A renormalized lower bound for the spin-½ XXZ chain with a three-spin term

Each site n ∈ ℤ has a spin Sₙ of length ½ (ħ = 1), and

H = Σₙ [SˣₙSˣₙ₊₁ + SʸₙSʸₙ₊₁ + 1.5 SᶻₙSᶻₙ₊₁ + 3 (SˣₙSᶻₙ₊₁Sˣₙ₊₂ + SʸₙSᶻₙ₊₁Sʸₙ₊₂)].

Bound the ground-state energy per site, e, by consistent marginals that a matrix-product tensor compresses.

Bounds are rounded outwards (lower ones down, upper ones up). Gaps come from the printed numbers.

Turning every second spin by π about z makes the summand −SˣₙSˣₙ₊₁ − SʸₙSʸₙ₊₁ + 1.5 SᶻₙSᶻₙ₊₁ + 3 (SˣₙSᶻₙ₊₁Sˣₙ₊₂ + SʸₙSᶻₙ₊₁Sʸₙ₊₂), and all below is in that frame. Take the matrix-product state with A(↑) = [[−4, 3], [−3, 1]] and A(↓) = [[5, 2], [−2, 1]]. On the entries 11, 12, 22 of a symmetric M, its transfer map M → ΣAMAᵀ is [[41, −4, 13], [2, −12, 5], [13, −10, 2]], with leading eigenvalue 44.54. Contracting with the left and right fixed points [[0.774, −0.047], [−0.047, 0.226]] and [[0.774, 0.047], [0.047, 0.226]] (shown rounded) gives ⟨SˣₙSˣₙ₊₁⟩ = 0.1564, ⟨SʸₙSʸₙ₊₁⟩ = 0.1210, ⟨SᶻₙSᶻₙ₊₁⟩ = −0.0925, ⟨SˣₙSᶻₙ₊₁Sˣₙ₊₂⟩ = −0.0444 and ⟨SʸₙSᶻₙ₊₁Sʸₙ₊₂⟩ = −0.0054, so e ≤ −0.565. Bond dimension χ = 48 gives e ≤ −0.591. The best product state found has −0.384, which puts the correlation energy at about 0.207. Gaps to −0.591, in brackets below, are fractions of that.

Minimizing the energy over density matrices of a window whose left and right marginals agree gives e ≥ −0.959 on 3 sites (178%), −0.75001 on 4 (77%), −0.667 on 5 (37%), −0.638 on 6 (23%), −0.627 on 7 (17%) and −0.621 on 8 (14%), the last in 16 s.

Beyond six sites, keep only ω = (1⊗W⊗1)ρ(1⊗W⊗1)ᵀ, of side 4χ², where W sends the inner spins to the product of their matrices: ↑↑ → [[7, −9], [9, −8]], ↑↓ → [[−26, −5], [−17, −5]], ↓↑ → [[−26, 17], [5, −5]], ↓↓ → [[21, 12], [−12, −3]], and so on. If R and L multiply in one more spin's matrix on the right and on the left, the next length's ω′ ⪰ 0 has tr_right ω′ = (1⊗R)ω(1⊗R)ᵀ and tr_left ω′ = (L⊗1)ω(L⊗1)ᵀ. The state is also averaged over the rotation by π about z, which the six-site ρ must respect. The true state meets all these conditions whatever the tensor, so each entry below is a lower bound on e. A column ends when it stalls, closes the gap or grows costly.

sites | side of ρ | the tensor above | a χ = 3 tensor with energy −0.578 | a χ = 4 tensor with energy −0.586
8 | 256 | −0.627 (17%), 0.1 s | −0.624 (16%), 0.5 s | −0.622 (15%), 3 s
12 | 4096 | −0.627 (17%), 0.2 s | −0.619 (14%), 1 s | −0.610 (9.2%), 12 s
16 | 65536 | not run | −0.619 (14%), 3 s | −0.609 (8.7%), 23 s
24 | 2²⁴ | not run | not run | −0.608 (8.2%), 47 s

Compression leaves a gap of 0.017 at best in this table, 1.8 times smaller than the 0.030 of eight full sites. A random χ = 2 tensor gives −0.633 (20%) on 12 sites. Altogether −0.608 ≤ e ≤ −0.591. The lower bound comes from the table's entry for 24 sites and χ = 4, and the upper from the state with χ = 48, by separate certificates that are not printed.

uncertified mean, in the turned frame | optimum on 24 sites, χ = 4 | a trial state of large χ
SˣₙSˣₙ₊₁ | 0.0873 | 0.1178
SʸₙSʸₙ₊₁ | 0.0875 | 0.1169
SᶻₙSᶻₙ₊₁ | −0.0611 | −0.0868
SˣₙSᶻₙ₊₁Sˣₙ₊₂ | −0.0570 | −0.0400
SʸₙSᶻₙ₊₁Sʸₙ₊₂ | −0.0568 | −0.0356